Stability against breakup of charges (−1, −1, +2, −1) of masses (10, 10, 5, 1) in a plane

Four point charges move in a continuous plane, with H = Σ pᵢ²/2mᵢ + Σᵢ<ⱼ qᵢqⱼ/rᵢⱼ and ħ = 1. Particles 1 to 4 have charges −1, −1, +2, −1 and masses 10, 10, 5, 1. E is the bottom of the spectrum, at zero total momentum, with identical particles symmetric in space. Labels such as 13 name groups of particles. Is there a bound state, and by how much?

All bounds are rounded outwards (lower ones down, upper ones up). Percentages come from the printed numbers and, except the first trial function's, are rounded down.

By the HVZ theorem the continuum starts at the lowest breakup into two fragments. A trial energy proves binding only against lower bounds on those. A fragment with no attraction counts as 0, and a pair with attraction −g/r and ν = 1/mᵢ + 1/mⱼ has −2g²/ν. Triples are bounded below by a verified local energy (Barta) or by their pairs. Upper bounds come from Gaussians or from their own breakups. Rounded outwards:
13, 23: g = 2, ν = 0.3, energy [−26.66667, −26.66666]
34: g = 2, ν = 1.2, energy [−6.66667, −6.66666]
123: [−41.49312, −41.28079], at least 54% below its pair 13
134, 234: [−28.85568, −28.66336], at least 7.4% below its pair 13

The breakups, up to symmetry, are:
fragments | their charges | energy
123 + 4 | 0, −1 | [−41.49312, −41.28079]
134 + 2 | 0, −1 | [−28.85568, −28.66336]
13 + 24 | +1, −2 | [−26.66667, −26.66666]
12 + 34 | −2, +1 | [−6.66667, −6.66666]
124 + 3 | −3, +2 | 0
The lowest is 123 + 4.

A first trial function is exp(−Σ aᵢⱼrᵢⱼ²), with a₁₃ = a₂₃ = 47, a₃₄ = 0.029 and the rest zero. Its kinetic energy is Σaν ≈ (2 × 47 × 0.3 + 0.029 × 1.2) ≈ 28.2. Each ⟨1/r⟩ is √(2π/Ω), where Ω is the pair's resistance in a network of conductances aᵢⱼ: Ω₁₂ = 0.04255, Ω₁₃ = Ω₂₃ = 0.02128, Ω₁₄ = Ω₂₄ = 34.50, Ω₃₄ = 34.48. The potential energy is 12.15 − 4 × 17.18 + 2 × 0.4268 − 2 × 0.4269 ≈ −56.6. The total, about −28.4, is 32% short of −41.49312.

Sums of such Gaussians, symmetrized and with every aᵢⱼ locally optimized as a random search adds terms, under a growing cap on their widths, give in ball arithmetic the upper bounds U. Margins are relative, and rounded down.
Gaussians | U | margin below −41.49312 | below −41.28079 (no proof) | seconds
1 | −34.031 | −18.0% | −17.6% | 0.09
3 | −40.312 | −2.85% | −2.35% | 0.3
8 | −41.174 | −0.770% | −0.259% | 0.8
20 | −41.26991 | −0.538% | −0.0264% | 1.6
60 | −41.27952 | −0.515% | −0.00308% | 2.9
200 | −41.28043 | −0.513% | −8.73×10⁻⁴% | 12

The best U stays 3.6×10⁻⁴ above the fragments' upper bound, with ⟨r₁₄⟩ = 29 in the last trial state. So no binding is found, though these bounds don't exclude it. A separate splitting of H into triples gives E ≥ −42.02, so the binding energy is at most 0.740.